Casimir inequalities for a spin-1 Heisenberg strip with four sites, two triangles and two pentagons per cell

Each cell n ∈ ℤ has spins aₙ, bₙ, cₙ and dₙ of length 1 (ħ = 1), and

H = Σₙ [aₙ·bₙ + aₙ·cₙ + aₙ·dₙ + bₙ·cₙ + bₙ·dₙ + cₙ·aₙ₊₁ + dₙ·bₙ₊₁].

Bound the ground-state energy per cell, e, in exact rationals by adding angular momenta.

Bounds and percentage ranges are rounded outwards (lower ends down, upper ends up), but a fraction's decimal after ≈ is rounded to the nearest. The gap and percentages come from the printed bounds.

Averaged over n, let x = ⟨aₙ·bₙ⟩, y = ⟨aₙ·cₙ + bₙ·dₙ⟩/2, z = ⟨aₙ·dₙ + bₙ·cₙ⟩/2 and u = ⟨cₙ·aₙ₊₁ + dₙ·bₙ₊₁⟩/2, so that e = x + 2y + 2z + 2u. A block here is two groups of spins, with one coupling inside each and one between them. The pairs in a group of total length A add up to [A(A + 1) − Σs(s + 1)]/2, and groups of lengths A ≥ B have a scalar product in [−B(A + 1), AB]. A block's lowest level, averaged over its images under the lattice's symmetries, is a linear inequality on the means, and a linear program combines these.

Single bonds give x ≥ −2, y ≥ −2, z ≥ −2 and u ≥ −2, so e ≥ −2 − 4 − 4 − 4 = −14.

Blocks of three spins:
- With a₁ + b₁ of length 0, 1 or 2, 2 c₁·(a₁ + b₁) + a₁·b₁ is at least 0 − 2 = −2, −4 − 1 = −5 or −6 + 1 = −5, so x + 2y + 2z ≥ −5 (the last optimum had −10).
Then e = (x + 2y + 2z) + 2u ≥ −5 − 4 = −9. An optimal point is x = −1, y = −1, z = −1, u = −2.

Blocks of up to four spins:
- With a₁ + b₁ of length 0, 1 or 2, 2 (a₁ + b₁)·(c₁ + d₁) + 3 a₁·b₁ is at least 0 − 6 = −6, −6 − 3 = −9 or −12 + 3 = −9, so 3x + 4y + 4z ≥ −9 (was −11).
- c₁·(a₁ + a₂) ≥ −1×(2 + 1), so y + u ≥ −3.
- c₁·(b₁ + a₂) ≥ −1×(2 + 1), so z + u ≥ −3.
Then e = (1/3)(3x + 4y + 4z) + (2/3)(y + u) + (2/3)(z + u) + (2/3)u ≥ −3 − 2 − 2 − 4/3 = −25/3 ≈ −8.3333. An optimal point is x = −1/3, y = −1, z = −1, u = −2. Such blocks of five or six gain nothing in x, y, z and u alone.

Bring in the uncoupled p = ⟨aₙ·bₙ₊₁ + bₙ·aₙ₊₁⟩/2 and q = ⟨aₙ·aₙ₊₁ + bₙ·bₙ₊₁⟩/2, which must cancel in the end:
- With a₁ + b₁ + a₂ of length 0, 1, 2 or 3, 3 c₁·(a₁ + b₁ + a₂) + a₁·b₁ + a₁·a₂ + b₁·a₂ is at least 0 − 3 = −3, −6 − 2 = −8, −9 + 0 = −9 or −12 + 3 = −9, so x + 3y + 3z + 3u + p + q ≥ −9.
- With a₁ + b₁ of length 0, 1 or 2, −2 a₂·(a₁ + b₁) + a₁·b₁ is at least 0 − 2 = −2, −2 − 1 = −3 or −4 + 1 = −3, so x − 2p − 2q ≥ −3.
Then e = (2/3)(x + 3y + 3z + 3u + p + q) + (1/3)(x − 2p − 2q) ≥ −6 − 1 = −7. An optimal point is x = 1, y = −1, z = −2, u = −1, p = 1, q = 1.

All two-group blocks of up to six among seven consecutive spins (ordered a₁, b₁, c₁, d₁, a₂, …), with 14 unknowns, stay at −7. The uncoupled p and q were picked with hindsight, by trying subsets of the means in this program's certificate.

From above, take products of blocks in which two groups at full length are coupled to their least total spin. The projection theorem gives the moments, and a bond between blocks has their product. Periods of 1 and 2 cells were searched.
- Single spins, repeated every cell: point a₁, b₁ up and c₁, d₁ down. Then x = 1, y = −1, z = −1 and u = −1, so e ≤ −5.
- Pairs: nothing lower was found.
- Up to four spins, repeated every two cells: couple a₁ + b₁ + a₂ (spin 3) with c₁ to total spin 2, pointing up, so that, for example, ⟨a₁·c₁⟩ = −4/3, ⟨aᶻ₁⟩ = 8/9 and ⟨cᶻ₁⟩ = −2/3; likewise d₁ + c₂ + d₂ with b₂, pointing down. Then x = (1 + 16/27)/2 = 43/54, y = (−2×4/3 − 2×64/81)/4 = −86/81, z = (−2×4/3 − 2×64/81)/4 = −86/81 and u = (−2×4/3 − 2×64/81)/4 = −86/81, so e ≤ −301/54 ≈ −5.5741.

Numerically, locally translation-invariant density matrices on 7 spins certify e ≥ −6.877 (0.5 s for the best cluster tried), and a matrix-product state of bond dimension 32 certifies e ≤ −6.526 (1 s). The gap between the rational bounds −7 and −301/54 is 1.43, about 22% of |e| ≈ 6.526. By the numerical bounds, the rational lower bound's own error is 8 to 34% of that gap.

The matrix-product state has x = 0.8758, y = −1.2175, z = −1.2176, u = −1.2663, p = 0.7834 and q = 0.7834 (uncertified). Its excess over −7, which includes its own error, is the sum of each inequality's slack times its multiplier:

inequality | slack | multiplier | product
x + 3y + 3z + 3u + p + q ≥ −9 | 0.3384 | 2/3 | 0.2256
x − 2p − 2q ≥ −3 | 0.7422 | 1/3 | 0.2474

These products, from the rounded means, add up to 0.4730.

With coupling J on the u bonds, e = x + 2y + 2z + 2Ju. Keep to coupled pairs. Other blocks then matter too:
- c₁·(a₁ + b₁ + a₂) ≥ −1×(3 + 1), so y + z + u ≥ −4.

J | optimal x, y, z, u | e ≥
0 to 1/3 | 1, −1, −2, −1 | −5 − 2J
1/3 to 4 | −1/3, −1, −1, −2 | −13/3 − 4J